Weighted clusters for the SU(3) Heisenberg model on a five-coordinated hexagonal net, J = (1, 1, 1)

SU(3) spins, each with three colours, sit on an infinite five-coordinated hexagonal net. Its 3D cell has six sites (A1 to A6), and A2(−1,−1,0) is A2 shifted by (−1,−1,0) cells. Each cell's 15 bonds form three symmetry classes:
class 1, J₁ = 1: A1–A2, A1–A2(−1,−1,0), A3–A5, A3–A5(−1,0,0), A4–A6, A4–A6(0,1,0) (making chains)
class 2, J₂ = 1: A1–A3, A2–A4(0,0,−1), A5–A6 (making dimers)
class 3, J₃ = 1: A1–A6(0,0,−1), A1–A6(−1,0,−1), A2–A5, A2–A5(0,1,0), A3–A4, A3–A4(−1,−1,0) (making chains)
H = Σ J Pᵢⱼ counts each bond once. Pᵢⱼ swaps two sites' colours. Bound the ground-state energy per site, e.

Bounds are rounded outwards (lower ones down, upper ones up), and a tiny safety margin can shift even round values. Gaps and percentages come from the printed numbers.

Let p₁, p₂, p₃ be the means of ⟨P⟩ over each class. Then e = p₁ + 0.5 p₂ + p₃. The contents of Young diagrams with at most three rows show 2p₁ + p₂ + 2p₃ ≥ −2 on a five-arm star (A1, A2, A3, A6(0,0,−1), A2(−1,−1,0), A6(−1,0,−1)). Multiplying by 0.5 gives e ≥ −1.0000.

Any state bounds e from above. These repeat a unit along the given cell vectors, perhaps with commuting or disjoint gates on top, so that interval arithmetic can evaluate them on the infinite lattice.
optimized unit | repeated by | e ≤
six unentangled spins | (1,0,0) (0,1,0) (0,0,1) | 10⁻⁶
one 10-site and one 8-site cluster | (1,0,0) (0,1,0) (0,0,3) | −0.3412
one 10-site and one 8-site cluster joined by six 3-site gates | (1,0,0) (0,1,0) (0,0,3) | −0.4360

For Anderson's cluster bound, spread one cell's total couplings, 6 for p₁, 3 for p₂ and 6 for p₃, over the matching terms in a cluster, to make an operator W. Averaged over its symmetry copies, ⟨W⟩ = 6e in the ground state, so e ≥ λ/6 for its lowest eigenvalue λ. The weights can be tuned, and other terms added with weights that cancel over equivalent places, since neither changes that average. These are five of 38 clusters tried with tuned weights, each the best trade-off of bound and simplicity in its size range, except III, picked as a weaker contrast:
I, A1 with its five neighbours: A1, A3, A2, A2(−1,−1,0), A6(0,0,−1), A6(−1,0,−1)
II, A1 with its five neighbours and two further sites: A1, A3, A2, A2(−1,−1,0), A6(0,0,−1), A6(−1,0,−1), A4, A4(−1,−1,0)
III, a hexagon with two of its 14 neighbours: A1, A2, A5, A2(0,−1,0), A1(1,0,0), A6(0,0,−1), A6, A5(0,0,−1)
IV, A1 with its five neighbours and three further sites: A1, A3, A2, A2(−1,−1,0), A6(0,0,−1), A6(−1,0,−1), A5(0,0,−1), A5(−1,0,−1), A3(0,0,−1)
V, A1 with its five neighbours and five further sites: A1, A3, A2, A2(−1,−1,0), A4(0,0,−1), A4(−1,−1,−1), A3(0,0,−1), A6(0,0,−1), A6(−1,0,−1), A5(0,0,−1), A5(−1,0,−1)

The table has certified lower bounds on e, with the number of free weights in brackets. The gap is from a row's best bound to the best trial state's energy, relative to 1.2693, that state's depth below the infinite-temperature energy 5/6.
cluster | sites | bonds by class | equal weights | tuned weights | added pair terms | added three-site terms | gap | seconds
I | 6 | 2+1+2 | −1.0001 | none free | −1.0001 (1) | none free | 44% | 0.1
II | 8 | 2+1+4 | −1.3674 | −1.0001 (1) | −1.0001 (4) | −1.0001 (10) | 44% | 0.5
III | 8 | 2+2+4 | −1.6946 | none free | none free | none free | 99% | <0.1
IV | 9 | 4+3+2 | −1.4114 | −1.0001 (2) | −1.0001 (7) | −0.9910 (17) | 44% | 1
V | 11 | 6+5+4 | −1.0559 | −0.9955 (5) | −0.9851 (16) | not run | 43% | 10
On V, tuned weights close 9.7% of the gap from −1.0559 and added pair terms 1.7%. The 6 sites of I beat the 8 of III by 0.6945.

Number the sites of I from 1 to 6. Equal weights put 3 for p₁ on 1–3, 1–4; 3 for p₂ on 1–2; 3 for p₃ on 1–5, 1–6. For the Young diagrams [3,2,1], [4,1,1], [2,2,2], [5,1], [4,2], W's lowest levels are −6.0000, −6.0000, −3.0000, −3.0000, 0.0000, and no other sector goes below the least of them. Interval Cholesky factorization proves W ≥ −6.0001, so e ≥ −1.0001.

The best lower bound is the table's entry for V with added pair terms, whose certificate isn't printed. So −0.9851 ≤ e ≤ −0.4360, which is 0.4360 to 0.9851 below the unentangled state's 0.
uncertified mean | optimum of cluster V | best trial state | difference × coefficient in e
p₁ | −0.4148 | −0.0713 | 0.3435
p₂ | −0.2661 | −0.3991 | −0.0665
p₃ | −0.4372 | −0.1651 | 0.2721
The last column adds up to 0.5491, which is cluster V's gap.

Reusing cluster I, without added terms, at other values of J₃ gives these bounds, beside its uncertified means:
J₃ | e ≥ | p₁ | p₂ | p₃
0.25 | −0.9550 | −0.66 | −0.66 | 0.11
0.5 | −0.9431 | −0.62 | −0.62 | −0.01
0.75 | −0.9599 | −0.58 | −0.58 | −0.12
1.25 | −1.1833 | −0.15 | −0.15 | −0.76
1.5 | −1.3802 | −0.11 | −0.11 | −0.81
2 | −1.8028 | −0.04 | −0.04 | −0.87
Used as a trial state at another J₃, the original ground state has energy e + (p₃)(J₃ − 1), which can't be below that row's bound. Since e ≤ −0.4360, J₃ = 0.25 gives p₃ ≤ (−0.9550 + 0.4360)/(−0.75) ≤ 0.692.